Relaxation rate of a facilitated spin chain with additive rates

In equilibrium the sites of an infinite chain independently hold 0 or 1, with probabilities 1/4 and 3/4. Site i is redrawn at a rate equal to the number of the sets {i − 1} and {i + 1, i + 2} that hold only 1's. Bound the generator's gap Δ.

All bounds are rounded outwards (lower ones down, upper ones up). The percentage width comes from the printed bounds.

Minus the generator is H = Σhᵢ, where hᵢ = g(1 − average over site i), and the rate g depends on the context, which is written with a dot for that site. A site with 11 on its right is always mobile, so that string can spread to free any site, and only constants are invariant.

On 2 free sites (in parentheses) between fixed ones, the nonzero blocks of H are
0(00,01,10,11)11 (and 1 more with this spectrum): [[3,−3,0,0], [−1,4,0,−3], [0,0,6,−6], [0,−1,−2,3]]/4, characteristic polynomial x(16x³ − 64x² + 75x − 24), eigenvalues 0, 0.523, 1.35, 2.13
0(01,10,11)10: [[3,0,−3], [0,3,−3], [−1,−1,2]]/4, eigenvalues 0, 3/4, 5/4
0(10,11)00 (and 1 more with this spectrum): [[3,−3], [−1,1]]/4, eigenvalues 0, 1
1(00,01,10,11)00 (and 1 more with this spectrum): [[3,0,−3,0], [0,3,0,−3], [−1,0,4,−3], [0,−1,−1,2]]/4, eigenvalues 0, 1/2, 1, 3/2
1(00,01,10,11)11: [[6,−3,−3,0], [−1,7,0,−6], [−1,0,7,−6], [0,−2,−2,4]]/4, characteristic polynomial x(4x − 7)(4x² − 17x + 16), eigenvalues 0, (17 − √33)/8, 7/4, (17 + √33)/8

On 3 free sites, the slowest blocks of H are
0(000,001,010,011,100,101,110,111)11: [[3,−3,0,0,0,0,0,0], [−1,4,0,−3,0,0,0,0], [0,0,6,−6,0,0,0,0], [0,−1,−2,6,0,0,0,−3], [0,0,0,0,6,−3,−3,0], [0,0,0,0,−1,7,0,−6], [0,0,0,0,−1,0,7,−6], [0,0,0,−1,0,−2,−2,5]]/4, characteristic polynomial x(4x − 7)(512x⁶ − 4736x⁵ + 16960x⁴ − 29776x³ + 26676x² − 11319x + 1728), eigenvalues 0, 0.339, 0.702, 1.35, 1.45, …
1(000,001,010,011,100,101,110,111)00 (and 1 more with this spectrum): [[3,0,0,0,−3,0,0,0], [0,3,0,0,0,−3,0,0], [0,0,6,−3,0,0,−3,0], [0,0,−1,7,0,0,0,−6], [−1,0,0,0,4,0,−3,0], [0,−1,0,0,0,4,0,−3], [0,0,−1,0,−1,0,5,−3], [0,0,0,−2,0,−1,−1,4]]/4, characteristic polynomial x(x − 1)(2x − 3)(256x⁵ − 1664x⁴ + 3888x³ − 4000x² + 1763x − 270), eigenvalues 0, 0.349, 0.519, 1, 1.28, …

A short certificate, checked exactly, is M = 0.07{h₁,h₂} + 0.3{h₂,h₃} + 0.63{h₃,h₄} + 0.39{h₁,h₃} + 0.61{h₂,h₄} + {h₁,h₄} + ΣᵢΣ_P aᵢ(P) g(P) Pᵢ ≥ 0, where h = Σg(P) P, with one projector P for each context:
context | g | a₁, a₂, a₃, a₄ | g − Σa
0·11 | 1 | 0.09, 0.24, 0.35, 0.28 | 0.04
1·00 | 1 | 0.02, 0.15, 0.4, 0.39 | 0.04
1·01 | 1 | −0.05, 0.1, 0.5, 0.41 | 0.04
1·10 | 1 | −0.07, 0.08, 0.58, 0.37 | 0.04
1·11 | 2 | 0.1, 0.1, 0.9, 0.86 | 0.04
The anticommutators have total weight 1 at each distance up to 3, as in H², and farther terms commute and have products ≥ 0. So the translates of M add up to at most H² − 0.04H, and Δ ≥ 0.04.

Upper bounds. A test function Σₓe^(ikx)uₓ gives Δ ≤ f/S, its Dirichlet form over its variance, per site. Below, [w] is 1 where the string w occurs and 0 elsewhere. For u = [000000] at k = 0, f sums probability × rate × |change|² over one direction of each move that contributes: 00000(1→0)11 27/65536 × 1/4 × 1; 1(1→0)00000 9/16384 × 1/4 × 1. S is the Fourier sum of the covariances at all distances, and both come from unrounded values. The best few distinct bounds from each length of string, with k the best multiple of π/2 or π/3 for each u:
u | mean | covariance at distance 0, 1, … | k | S | f | Δ ≤
[0] | 1/4 | 3/16 | 0 | 3/16 | 63/256 | 21/16
[00] | 1/16 | 15/256, 3/256 | 0 | 21/256 | 63/1024 | 3/4
[01] | 3/16 | 39/256, −9/256 | π | 57/256 | 297/1024 | 99/76
[000] | 1/64 | 63/4096, 15/4096, 3/4096 | 0 | 99/4096 | 63/4096 | 7/11
[001] | 3/64 | 183/4096, −9/4096, −9/4096 | π/3 | 183/4096 | 27/512 | 72/61
[0000] | 1/256 | 255/65536, 63/65536, 15/65536, 3/65536 | 0 | 417/65536 | 63/16384 | 84/139
[00000] | 1/1024 | 0.000976, 0.000243, 0.0000601, 0.0000143, … | 0 | 1695/1048576 | 63/65536 | 336/565
[000000] | 1/4096 | 0.000244, 0.0000610, 0.0000152, 3.76×10⁻⁶, … | 0 | 6813/16777216 | 63/262144 | 448/757
Optimizing u on 2, 3, 7, 9 sites (2, 4, 64, 256 parameters, 0.5 s) gives Δ ≤ 0.743, 0.570, 0.384, 0.359 at k = 0.

Lower bounds. Let εₘ be the least nonzero level of m consecutive terms with the worst fixed boundary. Terms more than 2 apart commute, so their products are ≥ 0, and ‖h‖ ≤ 2. Squaring the block and adding its translates, as Knabe did, then gives Δ ≥ (mεₘ − 2² × 2)/(m − 2), which no length below makes positive. More flexibly, a semidefinite program makes Σᵢⱼhᵢhⱼ/(m − |i − j|) − γΣhᵢ/m + Y⊗1 − 1⊗Y ≥ 0 on the block, where Y acts on the excited states of m − 1 terms, within each class of strings that they connect. Over all translates Y cancels and only distant products are missing, so H² ≥ γH and Δ ≥ γ.
m | largest matrix | εₘ ≥ | that boundary | unknowns in Y | γ | seconds
3 | 8 | 0.3390 | 0…11 | 35 | 0.0123 | 0.06
4 | 16 | 0.2560 | 0…11 | 191 | 0.127 | 0.08
5 | 32 | 0.2145 | 0…11 | 887 | 0.131 | 0.4
6 | 64 | 0.1909 | 0…11 | 3815 | 0.131 | 12
7 | 128 | 0.1762 | 0…11 | – | not run | 0.05
8 | 256 | 0.1663 | 0…11 | – | not run | 0.2

What mattered at m = 5. Each version of that inequality is limited by a worst block state (uncertified), whose products at distance 0, 1, … add up to about the best γ, in units of its energy. With Y = 0 it has 18, 35, 31, 10, 6% of its energy on successive terms, whereas Y forces equal shares.
version | % of its energy in the leading contexts | products by distance | γ
Y = 0 | 0·11: 87, 1·11: 10, 1·01: 2, 1·10: 1, the rest: <1 | 1.104, −0.565, −0.689, 0.033, 0.001 | none
no products beyond distance 2 | 0·11: 90, 1·11: 5, 1·10: 2, 1·01: 2, the rest: 1 | 1.0560, −0.6374, −0.3371 | 0.0814
full | 0·11: 94, 1·11: 3, 1·01: 1, 1·10: 1, the rest: 1 | 1.030, −0.642, −0.283, 0.025, 0.001 | 0.131

So 0.131 ≤ Δ ≤ 0.359, a width of 64% of the upper bound.